Branching on symmetry in a 2-RDM bound: 5 electrons in 5 orbitals of Sc(CO)₅ with its C10–O11 bond stretched to 1.95 Å

Sc(CO)₅, trigonal bipyramidal at the metal, with its C10–O11 bond stretched from 1.15 to 1.95 Å. Bond lengths in Å: C4–O5 1.15; Sc–C10 2.02. We keep 5 electrons in 5 delocalized ROHF/6-31G orbitals of the doublet, named by their main parts, and freeze the other 86. Filled in the mean field: 1 = π(C4–O5), 2 = πy(Sc–C10). Half filled: 3 = d(Sc). Empty: 4 = π*(C4–O5) + πy*(Sc–C10), 5 = π*(C4–O5) − πy*(Sc–C10).

H = Σ h_pq E_pq + ½ Σ (pq|rs)(E_pq E_rs − δ_qr E_ps), where E_pq = a_p†a_q + b_p†b_q, and a and b annihilate up and down electrons. Our bounds are for this finite model, defined by these rounded integrals, with h_pq = h_qp, (pq|rs) = (qp|rs) = (rs|pq) and all others zero. All energies are in millihartree.
h11 = −1847, h22 = −1232, h33 = −1127, h44 = −1276, h55 = −1068, h12 = 44, h14 = 31, h15 = 17, h24 = −124, h25 = −8, h45 = −144
(11|11) = 617, (11|22) = 197, (11|33) = 195, (11|44) = 397, (11|55) = 268, (22|22) = 314, (22|33) = 226, (22|44) = 271, (22|55) = 306, (33|33) = 268, (33|44) = 217, (33|55) = 280, (44|44) = 392, (44|55) = 318, (55|55) = 425
(12|12) = 22, (13|13) = 2, (14|14) = 98, (15|15) = 35, (23|23) = 7, (24|24) = 68, (25|25) = 64, (34|34) = 3, (35|35) = 5, (45|45) = 99
(11|12) = −70, (11|14) = −87, (11|15) = −42, (11|24) = 92, (11|25) = 38, (11|45) = 142, (22|12) = 16, (22|14) = 13, (22|15) = 6, (22|24) = −40, (22|25) = −2, (22|45) = −50, (33|12) = 10, (33|14) = 18, (33|15) = 4, (33|24) = 22, (33|25) = −44, (33|45) = −12, (44|12) = −6, (44|14) = 20, (44|15) = 18, (44|24) = 25, (44|25) = 30, (44|45) = 65, (55|12) = 14, (55|14) = 32, (55|15) = 11, (55|24) = 26, (55|25) = −64, (55|45) = −26
(12|14) = 41, (12|15) = 23, (12|24) = −13, (12|25) = −8, (12|45) = −18, (13|23) = 1, (14|15) = 57, (14|24) = −2, (14|25) = −12, (14|45) = 2, (15|24) = −4, (15|25) = 2, (15|45) = 8, (23|34) = 1, (23|35) = −3, (24|25) = −30, (24|45) = 57, (25|45) = 22, (34|35) = −1

We want a narrow window on the energy E of the lowest doublet. Does symmetry help more than further positivity conditions? The variational 2-RDM (two-electron reduced density matrix) lower bound, or bootstrap, is a semidefinite program. Its unknowns are the one- and two-body moments (expectation values), and it minimizes ⟨H⟩ under conditions that the true state meets. The moments that it finds, the minimizer, need not be those of any state. They can be taken real, and averaged over spin rotations and the changes of orbitals' signs that leave H unchanged. For an open shell, averaging over rotations makes the program smaller but the bound weaker. We start with the sum rules ⟨N⟩ = 5, ⟨E_pq N⟩ = 5⟨E_pq⟩ and ⟨S²⟩ = ¾, and with ⟨O†O⟩ ≥ 0 for every O that removes two electrons (the P condition), adds two (Q) or moves one (G). Our plan from the start is to branch on a symmetry. In the first step we compare that with some cheap conditions, and then we set a target for the gap. At each later step we try further conditions, going on to larger ones, up to a limit, if none gains much. We shortlist them by their results, and from that list keep the cheapest that meets the target, or else the cheapest that gains at least nine tenths as much as the best.

For orbital 1, say, n1 = E11, m1 = 2 − n1, q1 = n1 − 1, S1 is its spin, and z1, s1 and d1 project on zero, single and double occupation. A configuration lists the number of electrons in each orbital. The upper bound comes from a trial state, here the lowest doublet eigenvector, at −4811.391. Its main configurations, with their weights rounded down, are 22100 95.2%, 20120 1.3%, 20111 0.96%, 02120 0.90%, 02111 0.58%, 20102 0.52%. Numbers are computed in floating point unless they are called proved. Proved bounds are rounded outwards. Unproved energies and gains can be off by 1 in their last digit, as we round them so that they add up. Working uses the printed numbers, an expectation value given without working uses the unrounded moments, and a 0 may be a small number rounded.

Step 1. P, Q and G give −4813.076, which leaves a gap of 1.685. We show a few of the moments, rounded, in units of 10⁻⁴. We mostly pick ones that differ a lot from the trial state's, or that a test below depends on.
moment | meaning | trial state | minimizer
m1m2 | holes in π(C4–O5) times holes in πy(Sc–C10) | 20 | 207
m2n4 | holes in πy(Sc–C10) times electrons in orbital 4 | 737 | 935
m2n5 | holes in πy(Sc–C10) times electrons in orbital 5 | 432 | 573
S1·S3 | spin correlation of π(C4–O5) and d(Sc) | 0 | −105
S2·S3 | spin correlation of πy(Sc–C10) and d(Sc) | −4 | 75
E52 | an electron from πy(Sc–C10) to orbital 5 | −328 | −273
E52² | a pair from πy(Sc–C10) to orbital 5 | −1454 | −1654
Against the trial state, the minimizer changes the terms of H that move no electrons by +2.78. Among the others, it saves most on moving a pair from πy(Sc–C10) to orbital 5 (−1.28), then an electron from πy(Sc–C10) to orbital 5 (−1.15), then a pair from πy(Sc–C10) to orbital 4 (−1.13).

To find the numbered tests, we scan thousands of simple inequalities at the minimizer, and pick a few that it breaks, favouring short ones with a large estimated gain.

(1) An odd number of electrons in orbitals 2, 4 and 5 leaves a net spin. With Y = m2 − n4 − n5 + 1 and T = S2 + S4 + S5, Y + 2Tz is odd, so its square is at least 1, and averaging over rotations gives 3Y² + 4T² ≥ 3.
⟨Y²⟩ = ⟨1 + 3 m2 − n4 − n5 + 2 z2 + 2 d4 + 2 d5 − 2 m2n4 − 2 m2n5 + 2 n4n5⟩ = 10000 + 3(628) − 622 − 359 + 2(307) + 2(254) + 2(94) − 2(935) − 2(573) + 2(274) = 9745
⟨T²⟩ = ⟨¾ s2 + ¾ s4 + ¾ s5 + 2 S2·S4 + 2 S2·S5 + 2 S4·S5⟩ = ¾(13) + ¾(114) + ¾(172) + 2(8) + 2(−16) + 2(−90) = 28.25
⟨3Y² + 4T² − 3⟩ = 3(9745) + 4(28.25) − 30000 = −652, which is impossible. The trial state gives 32.

Erdahl's T2 condition is ⟨O†O + OO†⟩ ≥ 0 for any sum O of products of a creator followed by two annihilators. The three-body terms cancel. Three sets in braces give the orbitals for each of O's three factors. Doublet or quartet limits O to that spin. We can ask that a few orbitals have a positive reduced density matrix, with only the electron numbers and spins that the other orbitals can complete. Its higher moments are new unknowns, shared with any other condition on those orbitals.
A condition's cost is its number of Lagrange multipliers: one for an equation or inequality, and r(r + 1)/2 for each spin block with r rows, which makes 1000 for P, Q and G. Its least eigenvalue is that of its matrix at the current minimizer, in the moments' units, with a row for each distinct product of operators. Its gain is the rise in the bound when we add it and solve again. A density matrix has a row for each allowed state. Higher moments are chosen to make the least eigenvalue as large as possible, even where kept conditions share them.
To search for good orbitals for a type of condition, we estimate the gains of many choices, solve with up to three of the most promising, and list the best. Other candidates may just take the orbitals of a numbered test. In all we solve with 10 conditions, and list 5.
condition | cost | least eigenvalue | gain
(1) alone | 1 | – | 0.098
density matrix of {2,4,5} | 103 | −3.4 | 0.638
quartet T2 on {1,4,5}†{1,4,5}{2,4,5} | 171 | −44 | 0.696
density matrices of {1,4,5} and {2,4,5} | 206 | −3.9 | 0.807
T2 on {2,4,5}†{1}{2,4,5} | 216 | −31 | 0.571

Now consider symmetry. Every term of H changes the number of electrons in {3} by an even amount, so an eigenstate can be taken to have a definite parity there, which is that of the number of singly occupied orbitals.
{3} is odd in the trial state, which requires −1 + s3 = 0. The minimizer has ⟨−1 + s3⟩ = −10000 + 9936 = −64, which shows that it mixes in the other parity.

We can add the density matrix of such a set with both parities, or branch: solve once with only its even states and once with only its odd ones, and take the lower of the two bounds.
orbitals | both parities | even | odd | gain
{3} | −4813.076 | −4747.482 | −4812.432 | 0.644
As planned, we branch on {3}, which gains less than the best of the conditions above, even though we put a low cap on their cost. Adding all of T1 instead, as defined below, would gain 1.524 at a cost of 875. The even branch is already above the trial state, so only the odd one needs more work, and its gap is 1.041. We set a target of 0.1. From now on, a density matrix keeps only the states that can occur in that branch.

Step 2.
moment | meaning | trial state | minimizer
z2 | πy(Sc–C10) empty | 283 | 294
S1·S3 | spin correlation of π(C4–O5) and d(Sc) | 0 | −96
S2·S3 | spin correlation of πy(Sc–C10) and d(Sc) | −4 | 107
S3·S4 | spin correlation of d(Sc) and orbital 4 | −4 | −75
E52² | a pair from πy(Sc–C10) to orbital 5 | −1454 | −1618

(2) The spin of d(Sc) can couple to πy(Sc–C10) only while that holds one electron, and S2·S3 is −¾ in a singlet and ¼ in a triplet. So S2·S3 ≤ ¼ s2.
⟨¼ s2 − S2·S3⟩ = ¼(17) − 107 ≈ −103, which is impossible. The trial state gives 8.4.

(3) Let T = S1 + S3 + S4, the spin of π(C4–O5), d(Sc) and orbital 4, and X = s3 − s1 − s4. If just 3 is singly occupied, X = 1 and a spin is left over, so T² ≥ ¾. Otherwise X ≤ 0. So T² ≥ ¾X.
⟨T² − ¾X⟩ = ⟨(3/2) s1 + (3/2) s4 + 2 S1·S3 + 2 S1·S4 + 2 S3·S4⟩ = (3/2)(27) + (3/2)(143) + 2(−96) + 2(−18) + 2(−75) = −123, which is impossible. The trial state gives 262. Mixing in 123/385 ≈ 32% of the trial state would repair it, so alone it can close at most that much of the gap.

(4) The spin of π(C4–O5) can't pair fully with d(Sc) and orbital 4 at once. They have spin j ≤ 1, and its product with a spin ½ is at least −(j + 1)/2. So S1·(S3 + S4) ≥ −s1.
⟨s1 + S1·S3 + S1·S4⟩ = 27 + (−96) + (−18) = −87, which is impossible. The trial state gives 8.5.

T1 is like T2, but for products of three annihilators. Braces limit O to some orbitals.
We solve with 16 conditions, and list 11.
condition | cost | least eigenvalue | gain
(3) alone | 1 | – | 0.022
(2) alone | 1 | – | 0.063
density matrix of {2,3} | 4 | −103 | 0.063
density matrix of {1,3,4} | 25 | −8.4 | 0.045
(4) for every choice of orbitals | 30 | – | 0.057
T2 on {2,3} | 39 | −137 | 0.061
T1 on {3}{1,2}{4,5} | 46 | −109 | 0.125
density matrix of {2,3,4,5} | 171 | −11 | 0.760
density matrices of {1,4,5} and {2,4,5} | 182 | −2.0 | 0.624
quartet T2 on {2,3,4,5}†{1,5}{2,4,5} | 210 | −40 | 0.481
T2 on {1,2,5}†{3}{1,2,5} | 216 | −189 | 0.188
We keep the density matrix of {2,3,4,5}, and the gap falls to 0.281.

Step 3. The unit is now 10⁻⁵.
moment | meaning | trial state | minimizer
m1m2 | holes in π(C4–O5) times holes in πy(Sc–C10) | 199 | 497
m2n4 | holes in πy(Sc–C10) times electrons in orbital 4 | 7372 | 7680
S1·S3 | spin correlation of π(C4–O5) and d(Sc) | 1 | −29
E31E23 | electrons from π(C4–O5) to d(Sc) and from d(Sc) to πy(Sc–C10) | −77 | −2332
E41E52 | electrons from π(C4–O5) to orbital 4 and from πy(Sc–C10) to orbital 5 | 3895 | 5128

T2′ extends T2 by letting each of its two squares add its own single annihilators, on any of the same orbitals, to O.
(5) This tests the amplitude for moving an electron from π(C4–O5) to πy(Sc–C10) with the T2′ operators u = a2E23, v = m2a3, w = E13a2 and x = E21a3, writing (u,v) for ⟨u†v + vu†⟩.
(u,u) = ⟨m2 − z2 − 2 S2·S3⟩ = 3149
(v,v) = ⟨m2 + 2 z2⟩ = 11725
(w,w) = ⟨½ m1 + ½ m2 − ½ m1m2 + ½ m1q3 − ½ m2q3 − 2 S1·S3⟩ = 4514
(x,x) = ⟨½ m1 + ½ m2 − ½ m1m2 − ½ m1q3 + ½ m2q3 − 2 S1·S2⟩ = 4513
(u,v) = ⟨½ m2 + z2⟩ = 5863
(u,w) = ⟨½ m2E21 + E31E23⟩ = −2405
(u,x) = ⟨½ E21 + ½ m2E21 + ½ E31E23⟩ = −1096
(v,w) = ⟨−½ m2E21 + ½ E31E23⟩ = −1093
(v,x) = ⟨½ E21 + m2E21 − ½ E21q3⟩ = −3
(w,x) = ⟨−½ E21²⟩ = −550
For O = 6u − 3v + 2w + x, (O,O) = 36(3149) + 9(11725) + 4(4514) + 4513 − 36(5863) + 24(−2405) + 12(−1096) − 12(−1093) − 6(−3) + 4(−550) = −29548, which is impossible. The trial state gives 24078. So alone it can close at most 29548/53626 ≈ 55% of the gap.

(6) An odd number of electrons in π(C4–O5), πy(Sc–C10) and orbital 4 leaves a net spin. With Y = m1 + m2 − n4 − 1 and T = S1 + S2 + S4, Y + 2Tz is odd, so 3Y² + 4T² ≥ 3.
⟨Y²⟩ = ⟨1 − m1 − m2 + 3 n4 + 2 z1 + 2 z2 + 2 d4 + 2 m1m2 − 2 m1n4 − 2 m2n4⟩ = 100000 − 3461 − 5948 + 3(6316) + 2(1635) + 2(2889) + 2(2301) + 2(497) − 2(5249) − 2(7680) = 98325
⟨T²⟩ = ⟨¾ s1 + ¾ s2 + ¾ s4 + 2 S1·S2 + 2 S1·S4 + 2 S2·S4⟩ = ¾(191) + ¾(170) + ¾(1713) + 2(−29) + 2(−133) + 2(−13) = 1205.5
⟨3Y² + 4T² − 3⟩ = 3(98325) + 4(1205.5) − 300000 = −203, which is impossible. The trial state gives 125.

A triangle inequality says that the probabilities of an occupation pattern on three spin orbitals and of its opposite have a nonnegative sum.
We solve with 16 conditions, and list 10.
condition | cost | least eigenvalue | gain
(5) alone | 1 | – | 0.024
T2 on {1,2} | 39 | −23 | 0.003
quartet T2 on {1,2,4} | 45 | −70 | 0.030
(5) for every choice of orbitals | 60 | – | 0.024
T1 on {1}{1,2,5}{2,4,5} | 72 | −46 | 0.147
density matrix of {1,2,5} | 91 | −7.9 | 0.111
density matrix of {1,2,4} | 91 | −6.1 | 0.108
quartet T2 on {2,4,5}†{1,4,5}{2,4,5} | 171 | −86 | 0.102
density matrices of {1,4,5} and {2,4,5} | 182 | −5.4 | 0.040
all triangle inequalities | 240 | −8.1 | 0.006
The last addition has cut the gain of the density matrices of {1,4,5} and {2,4,5} from 0.624 to 0.040. We keep T1 on {1}{1,2,5}{2,4,5}, and the gap falls to 0.134.

Step 4.
moment | meaning | trial state | minimizer
m2n4 | holes in πy(Sc–C10) times electrons in orbital 4 | 7372 | 7524
S1·S3 | spin correlation of π(C4–O5) and d(Sc) | 1 | −41
S3·S4 | spin correlation of d(Sc) and orbital 4 | −41 | −15
E41² | a pair from π(C4–O5) to orbital 4 | −18848 | −19030
E31E23 | electrons from π(C4–O5) to d(Sc) and from d(Sc) to πy(Sc–C10) | −77 | −2312
Against the trial state, the minimizer changes the terms of H that move no electrons by +0.353. Among the others, it saves most on moving a pair from π(C4–O5) to orbital 4 (−0.179), then an electron from πy(Sc–C10) to orbital 5 (−0.108), then a pair from πy(Sc–C10) to orbital 4 (−0.083).

(7) This tests the amplitude for moving an electron from π(C4–O5) to πy(Sc–C10) with the T2 operators u = E32a5, v = E31a5, w = E32a4 and x = E32a2.
(u,u) = ⟨½ m2 + ½ n5 + ½ m2q3 − ½ m2n5 − ½ q3n5 − 2 S2·S3⟩ = 2372
(v,v) = ⟨½ m1 + ½ n5 + ½ m1q3 − ½ m1n5 − ½ q3n5 − 2 S1·S3⟩ = 2430
(w,w) = ⟨½ m2 + ½ n4 + ½ m2q3 − ½ m2n4 − ½ q3n4 − 2 S2·S3⟩ = 2442
(x,x) = ⟨½ − ½ m2 − ½ q3 + z2 + ½ m2q3⟩ = 49903
(u,v) = ⟨½ E21n5 + E31E23⟩ = −2387
(u,w) = ⟨½ E54 − ½ E54m2 − ½ E54q3⟩ = 2000
(u,x) = ⟨−½ E52m2 − ½ E52q3 − ½ E32E53⟩ = −2057
(v,w) = ⟨½ E12E54⟩ = 211
(v,x) = ⟨½ E12E52⟩ = −54
(w,x) = ⟨−½ E42m2 − ½ E42q3 − ½ E32E43⟩ = 799
For O = 16u + 12v − 11w + x, (O,O) = 256(2372) + 144(2430) + 121(2442) + 49903 + 384(−2387) − 352(2000) + 32(−2057) − 264(211) + 24(−54) − 22(799) = −458473, which is impossible. The trial state gives 395396.

We solve with 15 conditions, and list 8.
condition | cost | least eigenvalue | gain
(7) with any coefficients | 10 | −882 | 0.027
T2 on {1,2} | 39 | 49 | 0.000
quartet T2 on {1,2,3} | 45 | −224 | 0.016
T1 on {3}{1,2}{4,5} | 46 | −434 | 0.025
T2 on {3}†{1,2}{2,4,5} | 81 | −480 | 0.028
T2 on {1,2,5}†{3}{1,2,5} | 216 | −853 | 0.039
T1 on {1,2,4,5} | 220 | −53 | 0.082
all triangle inequalities | 240 | 0 | 0.000
We keep T2 on {1,2,5}†{3}{1,2,5}, and the gap falls to 0.095.

That meets the target. Without branching, the same additions and the density matrix of {3} with both parities would leave 0.213. For comparison, the odd branch would leave 0.052 with all of T1 at a cost of 875, or 0.003 with all of T2′ at a cost of 10455.

For the member of the multiplet with Sz = S, which S₊ annihilates, instead of the average over rotations, P, Q and G alone would cost 2795 and leave an energy gap of 0.789.

For the conditions that we kept, the Lagrange multipliers write H as a constant plus terms with nonnegative expectation values (a sum-of-squares certificate, too long to print). Rounding them and the trial state, checking in exact arithmetic and rounding the result outwards proves that the even branch is at least −4747.483, and that −4811.487 ≤ E ≤ −4811.391.
Evaluating the certificate in the trial state shows where the remaining gap is, rounded so as to add up: 0.003 in P, 0.009 in Q, 0.044 in G, 0.015 in the density matrix of {2,3,4,5}, 0.020 in T1 on {1}{1,2,5}{2,4,5} and 0.004 in T2 on {1,2,5}†{3}{1,2,5}. The other condition has under 0.001.